Proving Temple's hypothesis for ¹Σg⁺ and ³Σu⁺ in two electrons on four charges 1/3 (line with spacings R, 2R/3 and R, R = 5 bohr)

Two electrons move in the continuum around fixed point charges: X(1), X(2), X(3) and X(4) lie on a line in that order, with spacings R, 2R/3 and R, where R = 5. In atomic units Ĥ = h₁ + h₂ + 1/r₁₂, with h = −∇²/2 − (1/3)/r_X(1) − (1/3)/r_X(2) − (1/3)/r_X(3) − (1/3)/r_X(4). Energies omit the Coulomb energy among the centres, (1/9)/3.333 + 2·(1/9)/5 + 2·(1/9)/8.333 + (1/9)/13.333 ≈ 0.113. The point group is D∞h, of whose rotations about the z axis only multiples of 45° are used to sort the states. In each of the sectors ¹Σg⁺ (totally symmetric) and ³Σu⁺ (transforming like z), the levels are E₀ ≤ E₁ ≤ …, with each multiplet counted once. How much repulsion must a bound on E₁ keep for Temple's inequality to bound E₀?

Bounds are rounded outwards (lower ones and ρ down, upper ones up). Gaps and widths come from the printed numbers, and the gaps are rounded up.

For a normalized ψ of K symmetrized correlated Gaussians, λ = ⟨Ĥ⟩ is an upper bound and r = (Ĥ − λ)ψ is the residual. If λ < ρ ≤ E₁, then (Ĥ − E₀)(Ĥ − ρ) ≥ 0, which gives Temple's E₀ ≥ λ − ‖r‖²/(ρ − λ). Even with half its kinetic energy, h is certified to stay above −0.35. So with T the electrons' kinetic energy and any s > 0, Ĥ + c ≥ (T + s)/2 for c = 0.7 + s/2. Dividing the product by Ĥ + c discounts the residual's short wavelengths, and gives the weighted bound E₀ ≥ λ − μ(ρ + c)/(ρ − λ) for a certified μ ≥ 2⟨r|(T + s)⁻¹|r⟩. Both norms are rounded up far enough to cover the rounding of λ.

The states of h below −0.0403 are counted by the eigenvalues above 1 of its Birman–Schwinger kernel. Expanding that in 1540 Sturmians, with a bound on the rest, shows that eigenvalue number 32 is at most 0.974, so there are only 31: 6×σg + 5×σu + 4×πu + 2×πg + 2×δg + δu + φu. Gaussian orbitals |i⟩ approximate those, and 2×πu + 2×σg + πg + 2×σu + δg more allow for correlation. Bounds on their residuals prove h ≥ Σ eᵢ|i⟩⟨i| − 0.0403(1 − P), where P projects on all 43. These are the main ones used below, with their radius about the centre of charge, their mean inverse distance from each kind of centre (which shows where they sit) and their e:

orbital | √⟨r²⟩ | ⟨1/r_X(1)⟩ | ⟨1/r_X(2)⟩ | e
1σg | 3.77 | 0.16 | 0.38 | −0.2602
1σu | 6.25 | 0.23 | 0.22 | −0.1934
2σg | 7.64 | 0.23 | 0.19 | −0.1521
3σg | 9.5 | 0.11 | 0.14 | −0.1013
2σu | 10 | 0.15 | 0.18 | −0.0968
4σg | 15 | 0.09 | 0.10 | −0.0699
3σu | 13 | 0.13 | 0.10 | −0.0698
5σg | 18 | 0.07 | 0.08 | −0.0559
4σu | 19 | 0.07 | 0.09 | −0.0529
5σu | 23 | 0.07 | 0.06 | −0.0423

Without repulsion a configuration has its bare energy, the sum of its e. A state with an electron outside P is only known to lie above −0.2602 − 0.0403 = −0.3005, a ceiling on every bound from these orbitals. Bazley's projection restores part of the repulsion: by Cauchy–Schwarz, 1/r₁₂ is at least the operator that is (Q r₁₂ Q)⁻¹ on a set Q of configurations and 0 elsewhere, so that replacement lowers every level. A bound is set either by an eigenvalue of the matrix inside Q or by something left outside. Q starts from the lowest two configurations. Each later step adds the lowest one outside if that holds the bound down, and otherwise the one that gains most at that step. The first few give a certificate: with their bare energies D on a diagonal and a rounded matrix M ≥ Q r₁₂ Q, completing squares in D + M⁻¹ − x leaves as many negative ones as there are eigenvalues below x. That is done with the exact M⁻¹ and shown rounded, without terms under 0.0005, and rounding M and x can leave it a little below the table's row for the same configurations. The conclusions use each table's last row, and not these short certificates. Each table also shows how far below λ the two bounds on E₀ fall with that ρ, rounded up.

¹Σg⁺ has 8·9/2 (σg⊗σg) + 7·8/2 (σu⊗σu) + 6·7/2 (πu⊗πu) + 3·4/2 (πg⊗πg) + 3·4/2 (δg⊗δg) + 1·2/2 (δu⊗δu) + 1·2/2 (φu⊗φu) = 99 configurations. With K = 256 (45 s), λ = −0.33431965, ‖r‖² = 0.000137, s = 0.2, c = 0.8 and μ = 1.63×10⁻⁷.

added to Q | its bare energy | ρ set by | ρ | ρ − λ | Temple gap | weighted gap
nothing |  | 1σg 2σg | −0.413 | −0.07868035 | no bound | no bound
(1σg)² | −0.2602 − 0.2602 = −0.5204 | (1σu)² | −0.387 | −0.05268035 | no bound | no bound
1σg 2σg | −0.2602 − 0.1521 = −0.4123 | 1σg 3σg | −0.362 | −0.02768035 | no bound | no bound
(1σu)² | −0.1934 − 0.1934 = −0.3868 | Q's matrix | −0.336 | −0.00168035 | no bound | no bound
1σg 3σg | −0.2602 − 0.1013 = −0.3615 | 1σg 4σg | −0.331 | 0.00331965 | 0.0413 | 0.00002303
1σg 4σg | −0.2602 − 0.0699 = −0.3301 | 1σg 5σg | −0.317 | 0.01731965 | 0.00792 | 0.00000455
1σg 5σg | −0.2602 − 0.0559 = −0.3161 | (2σg)² | −0.305 | 0.02931965 | 0.00468 | 0.00000276
all 99 |  | ceiling | −0.301 | 0.03331965 | 0.00412 | 0.00000245

In this order it takes four configurations to lift ρ above λ. For the first four, with x = −0.269:

rows of M | rows of M⁻¹, to four decimals | diagonal of D + M⁻¹ − x
4.82  −1.42  1.03  −0.72 | 0.2249  0.0356  −0.0206  0.0170 | −0.0265
−1.42  7.65  −2.10  0.21 | 0.0356  0.1469  0.0346  −0.0017 | 0.0036
1.03  −2.10  7.87  0.32 | −0.0206  0.0346  0.1393  −0.0070 | 0.0215
−0.72  0.21  0.32  9.50 | 0.0170  −0.0017  −0.0070  0.1068 | 0.0143

The quadratic form is about −0.0265(v₁ − 1.344v₂ + 0.778v₃ − 0.640v₄)² + 0.0515(v₂ + 0.134v₃ + 0.410v₄)² + 0.0366(v₃ − 0.629v₄)² + 0.0020v₄². Outside Q nothing is below 1σg 4σg at −0.3301, so E₁ ≥ −0.3301.

³Σu⁺ has 8·7 (σg⊗σu) + 6·3 (πu⊗πg) + 3·1 (δg⊗δu) = 77 configurations. With K = 256 (41 s), λ = −0.32644709, ‖r‖² = 0.000137, s = 0.2, c = 0.8 and μ = 1.06×10⁻⁷.

added to Q | its bare energy | ρ set by | ρ | ρ − λ | Temple gap | weighted gap
nothing |  | 1σg 2σu | −0.357 | −0.03055291 | no bound | no bound
1σg 1σu | −0.2602 − 0.1934 = −0.4536 | 1σu 2σg | −0.346 | −0.01955291 | no bound | no bound
1σg 2σu | −0.2602 − 0.0968 = −0.3570 | 1σg 3σu | −0.330 | −0.00355291 | no bound | no bound
1σu 2σg | −0.1934 − 0.1521 = −0.3455 | Q's matrix | −0.328 | −0.00155291 | no bound | no bound
1σg 3σu | −0.2602 − 0.0698 = −0.3300 | 1σg 4σu | −0.314 | 0.01244709 | 0.0111 | 0.00000414
1σg 4σu | −0.2602 − 0.0529 = −0.3131 | 1σg 5σu | −0.303 | 0.02344709 | 0.00585 | 0.00000225
1σg 5σu | −0.2602 − 0.0423 = −0.3025 | ceiling | −0.301 | 0.02544709 | 0.00539 | 0.00000208

In this order it takes four configurations to lift ρ above λ. For the first four, with x = −0.262:

rows of M | rows of M⁻¹, to four decimals | diagonal of D + M⁻¹ − x
7.75  −1.42  −2.09  0.04 | 0.1389  0.0180  0.0244  0.0014 | −0.0527
−1.42  9.75  1.01  −1.75 | 0.0180  0.1087  −0.0070  0.0157 | 0.0137
−2.09  1.01  11.15  0.37 | 0.0244  −0.0070  0.0950  −0.0040 | 0.0115
0.04  −1.75  0.37  12.25 | 0.0014  0.0157  −0.0040  0.0840 | 0.0160

The quadratic form is about −0.0527(v₁ − 0.341v₂ − 0.462v₃ − 0.026v₄)² + 0.0228(v₃ + 0.057v₂ − 0.146v₄)² + 0.0198(v₂ + 0.827v₄)² + 0.0020v₄². Outside Q nothing is below 1σg 4σu at −0.3131, so E₁ ≥ −0.3131.

Below, E₀ is enclosed by λ and the smallest gap. Separate Ritz calculations bound E₁ from above. The width of E₀'s enclosure is given relative to the ionization energy (the ion's ground energy, from a separate trial function, less this level's upper bound: −0.260 + 0.334 = 0.074 for ¹Σg⁺, −0.260 + 0.326 = 0.066 for ³Σu⁺).

sector | leading configurations of E₀ → E₁ (uncertified) | E₀ | width | E₁ | E₁ − E₀
¹Σg⁺ | (1σg)² (49%) → not identified | [−0.33432210, −0.33431965] | 0.0033% | [−0.301, −0.273] | [0.033, 0.062]
³Σu⁺ | 1σg 1σu (82%) → not identified | [−0.32644917, −0.32644709] | 0.0032% | [−0.301, −0.270] | [0.025, 0.057]

The second Ritz value of ψ's Gaussians, −0.270 in ¹Σg⁺ and −0.268 in ³Σu⁺, is above E₁ and would be a false ρ. The lowest triplet is ³Σu⁺, as the same methods give at least −0.3005 in every other sector.